Exactly solvable pieces for the spin-1/2 Heisenberg model on the doubly decorated CdSO₄ net, J = (1, 1, 1, 1)

Spins 1/2 sit on the infinite CdSO₄ net with two extra sites in a row on every bond. Its 3D cell has ten sites (A1, A2, B1 to B4, C1 to C4), and B2(1,0,0) is B2 shifted by (1,0,0) cells. Each cell's twelve bonds form four symmetry classes:
class 1, J₁ = 1: A1–B1, A1–B2, A2–B3, A2–B4 (making three-site paths)
class 2, J₂ = 1: B1–B2(1,0,0), B3–B4(0,1,0) (making dimers)
class 3, J₃ = 1: A1–C1, A1–C2, A2–C3, A2–C4 (making three-site paths)
class 4, J₄ = 1: C1–C4(0,0,1), C2–C3 (making dimers)
H = Σ J Sᵢ·Sⱼ counts each bond once, with ħ = 1. Bound the ground-state energy per site, e.

Decimal bounds are rounded outwards (lower ones down, upper ones up). Gaps and percentages come from the printed numbers.

Let cₖ be the mean of ⟨S·S⟩ over class k. The classes have 2/5, 1/5, 2/5 and 1/5 bonds per site, so e = (2/5)c₁ + (1/5)c₂ + (2/5)c₃ + (1/5)c₄. An operator inequality on a small piece, averaged over its symmetry copies, constrains c₁, c₂, c₃ and c₄ in any state. Minimizing e under such constraints gives a lower bound. A piece's sites are numbered as listed, and a sum of spins shares its letter with its quantum number.

Single bonds allow −3/4 ≤ c₁, c₂, c₃, c₄ ≤ 1/4, so e ≥ −9/10, with the optimum c = (−3/4, −3/4, −3/4, −3/4).

Stars.
(a) On the two-arm star {B1, A1, B2(1,0,0)}, K = S₂+S₃ and T = S₁+K give S₁·K = (1/2)T(T+1) − (1/2)K(K+1) − 3/8, with minimum −1 at (K, T) = (1, 1/2) (next 0 at (0, 1/2), then 1/2 at (1, 3/2)). Its bonds 1–2 (class 1) and 1–3 (class 2) give c₁ + c₂ ≥ −1, which the last optimum's −3/2 violates.
(b) The two-arm star {C1, A1, C4(0,0,1)} has the levels of (a). Its bonds 1–2 (class 3) and 1–3 (class 4) give c₃ + c₄ ≥ −1, which the last optimum's −3/2 violates.
(c) On the four-arm star {A1, B1, B2, C1, C2}, K = S₂+S₃+S₄+S₅ and T = S₁+K give S₁·K = (1/2)T(T+1) − (1/2)K(K+1) − 3/8, with minimum −3/2 at (K, T) = (2, 3/2) (next −1 at (1, 1/2), then 0 at (0, 1/2)). Its bonds 1–2, 1–3 (class 1) and 1–4, 1–5 (class 3) give 2c₁ + 2c₃ ≥ −3/2, which the last optimum's −3 violates.
By (a), (b) and (c), e = (1/5)(c₁ + c₂) + (1/5)(c₃ + c₄) + (1/10)(2c₁ + 2c₃) ≥ −1/5 − 1/5 − 3/20 = −11/20, now at c = (−1/4, −3/4, −1/2, −1/2).

Trial states give upper bounds.
Put A2, B1, B2, C1 and C2 down and A1, B3, B4, C3 and C4 up, reversing with each step along the first or second axis. Then 4 of 4, 2 of 2, 4 of 4 and 2 of 2 bonds are antiparallel, so c = (−1/4, −1/4, −1/4, −1/4) and e ≤ −3/10 = −0.3.
On each antiparallel bond, with i up and j down, now apply exp(−2iθ SˣᵢSʸⱼ), and write s = sin θ, u = cos θ. These gates commute, and a partner of spin S shortens a site's mean spin by u^(2S). Summing 2S over a site's partners gives m = 4 (A1, A2) and 2 (B1, B2, B3, B4, C1, C2, C3, C4). With g = uᵐ⁻¹, a gated bond's ⟨S·S⟩ is multiplied by gᵢgⱼ + s(gᵢ + gⱼ):
  c₁ = −(1/4)u⁴ − (1/4)su − (1/4)su³
  c₂ = −(1/4)u² − (1/2)su
  c₃ = −(1/4)u⁴ − (1/4)su − (1/4)su³
  c₄ = −(1/4)u² − (1/2)su
At s = 0.41, c ≈ (−0.3443, −0.3950, −0.3443, −0.3950) and e ≤ −0.4334.
Or isolate the bonds {A1, C1}, {A2, C4}, {B1, B2(1,0,0)}, {B3, B4(0,1,0)} and {C2, C3}, repeated in every cell. Rotation-averaged ground states make all other bonds vanish. So e ≤ (−5 × 3/4)/10 = −3/8 = −0.375.

Each row keeps the pieces above it, except in the last column. Gaps run from the exact fractions above to the −0.4334 of the gated state, relative to its magnitude.
pieces added | inequalities kept for these pieces (the strongest for each left side) | e ≥ | gap | e ≥ from these and single bonds
single bonds | 8 | −0.9000 | 108% | −0.9000
stars | 7 | −0.5500 | 27% | −0.5500
Of the inequalities kept in all rows together, four aren't printed above, as no bound in the table needs them.

So −0.5500 ≤ e ≤ −0.4334. The gated state leaves slack 0.2607 in (a), 0.2607 in (b) and 0.1228 in (c). Multiplied by 1/5, 1/5 and 1/10, that is 45%, 45% and 11% of the gap of 0.1166 (101% in all, owing to rounding). With e ≤ −0.4334, the inequalities above force c₁ ≤ 0.167; c₂ ≤ 0.083; c₃ ≤ 0.167; c₄ ≤ 0.083.

Varying J₃ alone also uses:
  2c₁ ≥ −1, from equal weights on the two-arm star {A1, B1, B2}
  2c₃ ≥ −1, from equal weights on the two-arm star {A1, C1, C2}
The bound is then a broken line:
J₃ | optimal c | e ≥
0 to 1 | (−1/2, −1/2, −1/4, −3/4) | −9/20 − (1/10)J₃
1 to 2 | (−1/4, −3/4, −1/2, −1/2) | −7/20 − (1/5)J₃